Density-matrix bounds for triplet GaN as its bond stretches, (6e, 7o)

The bond length is set to r = 1.6, 1.85, 2.2, 2.7, 3.1, 3.7 and 4.6 Å. At each point H is the Coulomb Hamiltonian of 6 electrons in the 7 natural orbitals of a ³A₂ CASSCF/cc-pVDZ solution, with 16 inner orbitals (9 a₁, 1 a₂, 3 b₁, 3 b₂) kept full. This finite model is defined by its integrals in double precision, and its lower bounds say nothing about the continuum.

Orbitals at 1.85 Å (C2v labels; main atomic weights):
1 (a₁): σ; N 2p 64%, Ga 4s 13%
2 (a₁): σ on Ga; Ga 4s 76%, Ga 4p 18%
3 (b₁), 4 (b₂): N 2pπ
5 (b₁), 6 (b₂): Ga 4pπ
7 (a₁): σ*; Ga 4p 48%, N 2p 15%, non-valence 20%

E(r) is H's lowest triplet eigenvalue, in millihartree (mEh) from −1977.585 hartree. The correlation energy will mean its depth below Φ, the high-spin determinant of these orbitals with most weight in that state. How do the lower bounds hold up along this path, and what do they prove about its shape?

Energy bounds are rounded outwards (lower ones down, upper ones up). The gaps and percentages that follow come from the printed numbers, and are rounded up where marked ≤.

⟨H⟩ is linear in the one- and two-electron density matrices (the moments), so its minimum under conditions that every state obeys is a lower bound, here certified in interval arithmetic. The minimizing moments are called the optimum. With annihilators a, occupations n = a†a and their total N, ⟨B†B⟩ ≥ 0 for any linear combination B of monomials aa (D), a†a† (Q) or a†a (G). For aaa (T1) or a†aa (T2), the three-electron terms cancel in ⟨B†B + BB†⟩ ≥ 0. With S_z = S = 1, the sum rules are ⟨X(N↑ − 4)⟩ = ⟨X(N↓ − 2)⟩ = ⟨XS₊⟩ = 0 for X = 1 or a†a.

Full CI gives the trial state Ψ (³A₂), which is numerically exact, so the gaps below are the lower bounds' own slack.
r | natural occupations | weight of Φ | correlation energy | E ≤
1.6 Å | 1.98 1.90 1.00 1.00 0.05 0.05 0.02 | 0.94 | 46.3 | 17.760
1.85 Å | 1.98 1.90 1.00 1.00 0.05 0.05 0.03 | 0.93 | 50.3 | −50.558
2.2 Å | 1.95 1.90 1.00 1.00 0.06 0.05 0.05 | 0.92 | 57.6 | −55.174
2.7 Å | 1.92 1.78 1.00 1.00 0.22 0.04 0.04 | 0.82 | 79.7 | −30.900
3.1 Å | 1.93 1.55 1.00 1.00 0.45 0.04 0.04 | 0.67 | 113 | −21.032
3.7 Å | 1.93 1.28 1.00 1.00 0.72 0.04 0.04 | 0.48 | 163 | −17.248
4.6 Å | 1.93 1.11 1.00 1.00 0.89 0.04 0.04 | 0.38 | 215 | −16.246
At 3.7 Å and 4.6 Å, Φ is a poor reference. It may lie well above the Hartree–Fock determinant, which would make the relative gaps there look smaller.

Lower bounds, with each gap as a share of the correlation energy:
r | DQ | DQG | DQG+T1 | DQG+T1+T2
1.6 Å | −391 (883%) | 12.07 (12%) | 15.21 (5.5%) | 17.661 (0.21%)
1.85 Å | −562 (1017%) | −56.47 (12%) | −53.15 (5.2%) | −50.641 (0.17%)
2.2 Å | −735 (1180%) | −62.25 (12%) | −58.25 (5.3%) | −55.252 (0.14%)
2.7 Å | −903 (1094%) | −37.71 (8.5%) | −33.88 (3.7%) | −30.953 (0.066%)
3.1 Å | −989 (857%) | −25.80 (4.2%) | −23.17 (1.9%) | −21.053 (0.019%)
3.7 Å | −1077 (650%) | −20.92 (2.3%) | −18.924 (1.0%) | −17.252 (0.0025%)
4.6 Å | −1172 (538%) | −19.52 (1.5%) | −17.666 (0.66%) | −16.247 (≤ 0.00047%)
mean seconds | 0.1 | 0.2 | 0.5 | 3.4

Next is the DQG optimum, uncertified. An eigenvalue is the least value of a condition's mean square over B with coefficients of norm 1 (– if above −10⁻⁵).
r | DQG gap | largest difference from Ψ's occupations | T1 eigenvalue | T2 eigenvalue | gap closed by T1
1.6 Å | 5.69 | 0.048 | −0.0063 | −0.010 | 55%
1.85 Å | 5.912 | 0.024 | −0.0066 | −0.011 | 56%
2.2 Å | 7.076 | 0.030 | −0.0096 | −0.016 | 57%
2.7 Å | 6.81 | 0.038 | −0.011 | −0.025 | 56%
3.1 Å | 4.768 | 0.026 | −0.016 | −0.035 | 55%
3.7 Å | 3.672 | 0.022 | −0.016 | −0.036 | 54%
4.6 Å | 3.274 | 0.020 | −0.015 | −0.035 | 57%

At 1.85 Å, Ψ has the leading weights |2211000⟩ 0.935, |2011200⟩ 0.021, |2011020⟩ 0.021 (digits are occupations of that point's natural orbitals, in order). The DQG optimum violates T2, for example on orbitals 1 [σ], 2 [σ on Ga] and 7 [σ*]. Take B₁ = a†₇↑a₂↓a₁↓ and B₂ = a†₂↑a₇↓a₁↓ (braces are anticommutators).
rounded mean of | Ψ | DQG
{B₁†, B₁} = n₁↓n₂↓(1−n₇↑) + (1−n₁↓)(1−n₂↓)n₇↑ = n₇↑ + n₁↓n₂↓ − n₁↓n₇↑ − n₂↓n₇↑ | 0.936 | 0.928
{B₂†, B₂} = n₁↓(1−n₂↑)n₇↓ + (1−n₁↓)n₂↑(1−n₇↓) | 0.002 | −0.001
{B₁†, B₂} = −[n₁↓ + (1−n₁↓)]a†₂↑a†₂↓a₇↓a₇↑ = −a†₂↑a†₂↓a₇↓a₇↑ | 0.023 | 0.052
The last column's −0.001 for B₂ is already impossible, and the cross term makes it worse. For B = B₁ − 11B₂, ⟨B†B + BB†⟩ = 0.928 − 121×0.001 − 22×0.052 = −0.337, against 0.672 in Ψ. Alone, this 2×2 block gives E ≥ −56.38, closing 1.5% of the gap.

That optimum also violates T1, for example on orbitals 3 [N 2pπ] and 5 [Ga 4pπ]. Take B₁ = a₅↓a₅↑a₃↑ and B₂ = a₅↑a₃↓a₃↑.
rounded mean of | Ψ | DQG
{B₁†, B₁} = n₃↑n₅↑n₅↓ + (1−n₃↑)(1−n₅↑)(1−n₅↓) = 1 − n₃↑ − n₅↑ − n₅↓ + n₃↑n₅↑ + n₃↑n₅↓ + n₅↑n₅↓ | 0.0226 | 0.0223
{B₂†, B₂} = n₃↑n₃↓n₅↑ + (1−n₃↑)(1−n₃↓)(1−n₅↑) | 0.0023 | −0.0001
{B₁†, B₂} = −[n₃↑n₅↑ − (1−n₃↑)(1−n₅↑)]a†₅↓a₃↓ = (1 − n₃↑ − n₅↑)a†₅↓a₃↓ | 0.0064 | 0.0071
The last column's −0.0001 for B₂ is already impossible, and the cross term makes it worse. For B = B₁ − 2B₂, ⟨B†B + BB†⟩ = 0.0223 − 4×0.0001 − 4×0.0071 = −0.0065, against 0.0062 in Ψ. Alone, this 2×2 block gains next to nothing.

At 2.2 Å, where the DQG gap is largest in mEh, Ψ has the leading weights |2211000⟩ 0.919, |2011020⟩ 0.017, |2011002⟩ 0.017. The DQG optimum violates T2, for example on orbitals 1 [σ] and 2, 5 [σ*]. Take B₁ = a†₅↑a₂↓a₁↓ and B₂ = a†₂↑a₅↓a₁↓.
rounded mean of | Ψ | DQG
{B₁†, B₁} = n₁↓n₂↓(1−n₅↑) + (1−n₁↓)(1−n₂↓)n₅↑ = n₅↑ + n₁↓n₂↓ − n₁↓n₅↑ − n₂↓n₅↑ | 0.920 | 0.916
{B₂†, B₂} = n₁↓(1−n₂↑)n₅↓ + (1−n₁↓)n₂↑(1−n₅↓) | 0.007 | 0.003
{B₁†, B₂} = −[n₁↓ + (1−n₁↓)]a†₂↑a†₂↓a₅↓a₅↑ = −a†₂↑a†₂↓a₅↓a₅↑ | 0.054 | 0.081
In the last column the cross term's size exceeds the Cauchy–Schwarz limit √(0.916×0.003) = 0.052. For B = B₁ − 8B₂, ⟨B†B + BB†⟩ = 0.916 + 64×0.003 − 16×0.081 = −0.188, against 0.504 in Ψ. Alone, this 2×2 block gives E ≥ −62.21, closing 0.6% of the gap.

That optimum also violates T1, for example on orbitals 3 [N 2pπ] and 6 [Ga 4pπ]. For B = a₆↑a₃↓a₃↑, {B†, B} = n₃↑n₃↓n₆↑ + (1−n₃↑)(1−n₃↓)(1−n₆↑) = 1 − n₃↑ − n₃↓ − n₆↑ + n₃↑n₃↓ + n₃↑n₆↑ + n₃↓n₆↑ has the mean 0.001 in Ψ, but −0.003 in that optimum. Alone, this inequality gains next to nothing.

At 4.6 Å, Ψ has the leading weights |2211000⟩ 0.377, |2111100⟩ 0.312, |2011200⟩ 0.274. The DQG optimum violates T2, for example on orbitals 1 [Ga 4sσ] and 2 [σ]. For B = a†₁↓a₂↓a₁↑, {B†, B} = n₁↑(1−n₁↓)n₂↓ + (1−n₁↑)n₁↓(1−n₂↓) = n₁↓ − n₁↑n₁↓ + n₁↑n₂↓ − n₁↓n₂↓ has the rounded mean 0.000 in Ψ, but −0.007 in that optimum. Alone, this inequality, the better of two tried, gives E ≥ −19.45, closing 2.1% of the gap.

One point's lower bound and another's upper bound enclose E(4.6 Å) − E(2.2 Å), which the trial energies put at 38.928.
conditions | at least | at most | width over that
DQG | −19.52 − (−55.174) = 35.654 | −16.246 − (−62.25) = 46.004 | 27%
DQG+T1 | −17.666 − (−55.174) = 37.508 | −16.246 − (−58.25) = 42.004 | 12%
DQG+T1+T2 | −16.247 − (−55.174) = 38.927 | −16.246 − (−55.252) = 39.006 | 0.20%
DQG+T1 proves that 2.2 Å is the lowest of these points in this orbital space, whereas DQG cannot rule out 1.85 Å. That order need not hold for the real molecule.